Slowest relaxation of collisions that conserve two charges

N particles react by
A + C ⇌ 2B, k = 1 forward, 2 back
A + E ⇌ B + D, k = 1 forward, 1 back
A + F ⇌ B + E, k = 1 forward, 1 back
A + F ⇌ C + D, k = 2 forward, 1 back
B + E ⇌ C + D, k = 2 forward, 1 back
B + F ⇌ C + E, k = 2 forward, 1 back
D + F ⇌ 2E, k = 1 forward, 1 back
at rates k·nn′/N, or k·n(n − 1)/N for like reactants. Bound the master equation's least nonzero decay rate Δ, over all compositions, as N → ∞.

All bounds are rounded outwards (lower ones down, upper ones up). The percentage width comes from the printed bounds.

Write dp/dt = −Hp/N. Detailed balance holds at A:B:C:D:E:F = 1:1:2:1:1:1, so H is similar to a sum of positive terms hᵢⱼ, one for each pair of particles. It conserves n(B) + 2n(C) − 2n(D) − n(E) and n(B) + 2n(C) − n(D) + n(F). Two particles: H = [[1,−4], [−1,4]] on AC,BB; H = [[1,−1], [−1,1]] on AE,BD; H = [[3,−1,−1], [−1,3,−1], [−2,−2,2]] on AF,BE,CD; H = [[2,−1], [−2,1]] on BF,CE; H = [[1,−2], [−1,2]] on DF,EE; and H = 0 on any other pair. So a pair term has norm 5.

Upper bounds. The fractions obey a′ = −ac − ae − 3af + 2b² + bd + be + cd, b′ = 2ac + ae + af − 4b² − bd − 3be − 2bf + cd + ce, c′ = −ac + 2af + 2b² + 2be + 2bf − 2cd − ce, d′ = ae + 2af − bd + 2be − 2cd − df + e², e′ = −ae + af + bd − 3be + 2bf + cd − ce + 2df − 2e², f′ = −3af + be − 2bf + cd + ce − df + e². Near an equilibrium, linear observables are eigenfunctions up to an error of order 1/√N, so each nonzero eigenvalue x of the linearized dynamics is at least Δ. Among the species present, its matrix is minus the Jacobian. For absent species it is instead minus the rate matrix of one such particle in that background, which counts as lost when a reaction leaves two of them. A search for equilibria with low x gave these examples. By composition A:B:C:D:E:F,
1:0:0:0:0:0 has [[0,0,0,0,0,0], [0,0,0,0,0,0], [0,0,1,0,0,0], [0,0,0,0,0,0], [0,0,0,0,1,0], [0,0,0,0,0,3]], x³(x − 1)²(x − 3) = 0, so Δ ≤ 1.
0:0:1:0:0:0 has [[1,0,0,0,0,0], [0,0,0,0,0,0], [0,0,0,0,0,0], [0,0,0,2,0,0], [0,0,0,0,1,0], [0,0,0,0,0,0]], x³(x − 1)²(x − 2) = 0, so Δ ≤ 1.
0:0:0:1:0:0 has [[0,0,0,0,0,0], [0,1,0,0,0,0], [0,0,2,0,0,0], [0,0,0,0,0,0], [0,0,0,0,0,0], [0,0,0,0,0,1]], x³(x − 1)²(x − 2) = 0, so Δ ≤ 1.
0:0:0:0:0:1 has [[3,0,0,0,0,0], [0,2,0,0,0,0], [0,0,0,0,0,0], [0,0,0,1,0,0], [0,0,0,0,0,0], [0,0,0,0,0,0]], x³(x − 1)(x − 2)(x − 3) = 0, so Δ ≤ 1.
1:0:0:1:0:0 has [[0,0,0,0,0,0], [0,1,0,0,−1,0], [0,0,3,0,0,−2], [0,0,0,0,0,0], [0,−1,0,0,1,0], [0,0,−1,0,0,4]]/2, x³(x − 1)²(2x − 5) = 0, so Δ ≤ 1.
0:0:1:0:0:1 has [[4,0,0,−1,0,0], [0,2,0,0,−1,0], [0,0,0,0,0,0], [−2,0,0,3,0,0], [0,−2,0,0,1,0], [0,0,0,0,0,0]]/2, x³(x − 1)(2x − 3)(2x − 5) = 0, so Δ ≤ 1.

Lower bounds. H² sums products of pair terms that coincide (≥ 0), share one particle (T) or are disjoint (R ≥ 0). If T + tR ≥ κH for n particles and some fixed t, averaging over the n-subsets of N particles gives T + tR(n − 3)/(N − 3) ≥ κH(N − 2)/(n − 2). For large N the left side is at most H², so Δ ≥ κ/(n − 2). For n = 3, κ is the least generalized eigenvalue away from the zero mode. On the classes of connected states on which H acts, leaving out repeated spectra:
AAC,ABB: H = [[2,−4], [−2,4]], T = [[2,−4], [−2,4]], κ = 1
AAF,ABE,ACD,BBD: H = [[6,−1,−1,0], [−2,4,−1,−2], [−4,−2,3,−4], [0,−1,−1,6]], T = [[18,−4,−4,6], [−8,8,1,−12], [−16,2,6,−12], [6,−6,−3,18]], 5κ³ − 36κ² + 74κ − 42 = 0, κ = 0.9450
ABC,BBB: H = [[1,−12], [−1,12]], T = [[8,−96], [−8,96]], κ = 8
ABF,ACE,BBE,BCD: H = [[5,−1,−2,−1], [−2,3,−4,−1], [−1,−1,10,−1], [−2,−1,−4,3]], T = [[13,−2,−14,−1], [−4,6,−24,2], [−7,−6,66,−7], [−2,2,−28,6]], 4κ³ − 40κ² + 99κ − 62 = 0, κ = 0.9686
ACF,BBF,BCE,CCD: H = [[4,−4,−1,−2], [−1,8,−1,0], [−1,−4,4,−2], [−2,0,−2,4]], T = [[8,−24,4,−6], [−6,40,−8,4], [4,−32,10,−6], [−6,16,−6,8]], 5κ³ − 40κ² + 74κ − 38 = 0, κ = 0.9112
ADF,AEE,BDE,CDD: H = [[4,−2,−1,−2], [−1,4,−1,0], [−1,−2,4,−2], [−2,0,−2,4]], T = [[8,−8,2,−6], [−4,10,−5,4], [2,−10,9,−6], [−6,8,−6,8]], 5κ³ − 29κ² + 44κ − 19 = 0, κ = 0.7738
AEF,BDF,BEE,CDE: H = [[4,−1,−2,−1], [−1,4,−2,−1], [−1,−1,8,−1], [−2,−2,−4,3]], T = [[7,−2,−10,0], [−2,10,−12,−1], [−5,−6,42,−5], [0,−2,−20,6]], 25κ³ − 220κ² + 538κ − 382 = 0, κ = 1.294
AFF,BEF,CDF,CEE: H = [[6,−1,−1,0], [−2,5,−1,−2], [−4,−2,3,−2], [0,−2,−1,4]], T = [[18,−5,−4,4], [−10,15,0,−10], [−16,0,6,−4], [8,−10,−2,10]], 11κ³ − 80κ² + 165κ − 90 = 0, κ = 0.8653
BFF,CEF: H = [[4,−1], [−4,1]], T = [[8,−2], [−8,2]], κ = 2
DEF,EEE: H = [[1,−6], [−1,6]], T = [[4,−24], [−4,24]], κ = 4
So Δ ≥ 0.773.
For n = 4, t = 1, κ is the least generalized eigenvalue away from the zero mode. On the worst classes of connected states on which H acts, leaving out repeated spectra:
AADF,AAEE,ABDE,ACDD,BBDD: H = [[7,−2,−1,−2,0], [−1,6,−1,0,0], [−2,−4,5,−2,−4], [−4,0,−2,5,−4], [0,0,−1,−1,8]], T + R = [[34,−16,−2,−14,12], [−8,28,−8,4,4], [−4,−32,23,−4,−36], [−28,16,−4,20,−24], [6,4,−9,−6,44]], 33κ⁴ − 575κ³ + 3501κ² − 8631κ + 7200 = 0, κ = 1.801
ACCF,BBCF,BCCE,CCCD: H = [[5,−4,−1,−3], [−2,8,−2,0], [−1,−4,5,−3], [−2,0,−2,6]], T + R = [[18,−28,8,−18], [−14,48,−18,12], [8,−36,22,−18], [−12,16,−12,24]], 3κ³ − 36κ² + 119κ − 116 = 0, κ = 1.854
ACFF,BBFF,BCEF,CCDF,CCEE: H = [[7,−4,−1,−2,0], [−1,12,−1,0,0], [−2,−8,6,−2,−4], [−4,0,−2,5,−2], [0,0,−2,−1,6]], T + R = [[34,−48,−1,−14,8], [−12,112,−14,4,4], [−2,−112,37,−6,−32], [−28,32,−6,20,−8], [8,16,−16,−4,28]], 52κ⁴ − 1117κ³ + 8005κ² − 22464κ + 20448 = 0, κ = 1.794
ADDF,ADEE,BDDE,CDDD: H = [[5,−2,−1,−3], [−2,4,−2,0], [−1,−2,5,−3], [−2,0,−2,6]], T + R = [[18,−10,4,−18], [−10,14,−12,12], [4,−12,20,−18], [−12,8,−12,24]], 3κ³ − 30κ² + 86κ − 74 = 0, κ = 1.677
So Δ ≥ 0.838.

Lower bounds on Δ as n grows. Knabe's version uses only the n-particle gap ε and the pair term's norm, and the other columns are κ/(n − 2):
n | largest matrix | gap ε of H ≥ | Knabe (ε − 5)/(n − 2) | t = 0 | t = 1 | t = 100 | seconds
3 | 4 | 3 | none | 0.773 | 0.773 | 0.773 | 0.1
4 | 8 | 4 | none | 0.838 | 0.838 | 0.838 | 0.2
5 | 10 | 5 | none | 0.873 | 0.873 | 0.873 | 0.3
7 | 20 | 7 | 2/5 | 0.902 | 0.904 | 0.907 | 0.8
10 | 47 | 10 | 5/8 | 0.917 | 0.919 | 0.921 | 2

So 0.921 ≤ Δ ≤ 1, a width of 7.9% of the upper bound. A worst state (uncertified) at n = 10, t = 100 has mean composition 25:1:4:61:7:2%, against 50:0:0:50:0:0% for the nearest tied best equilibrium above.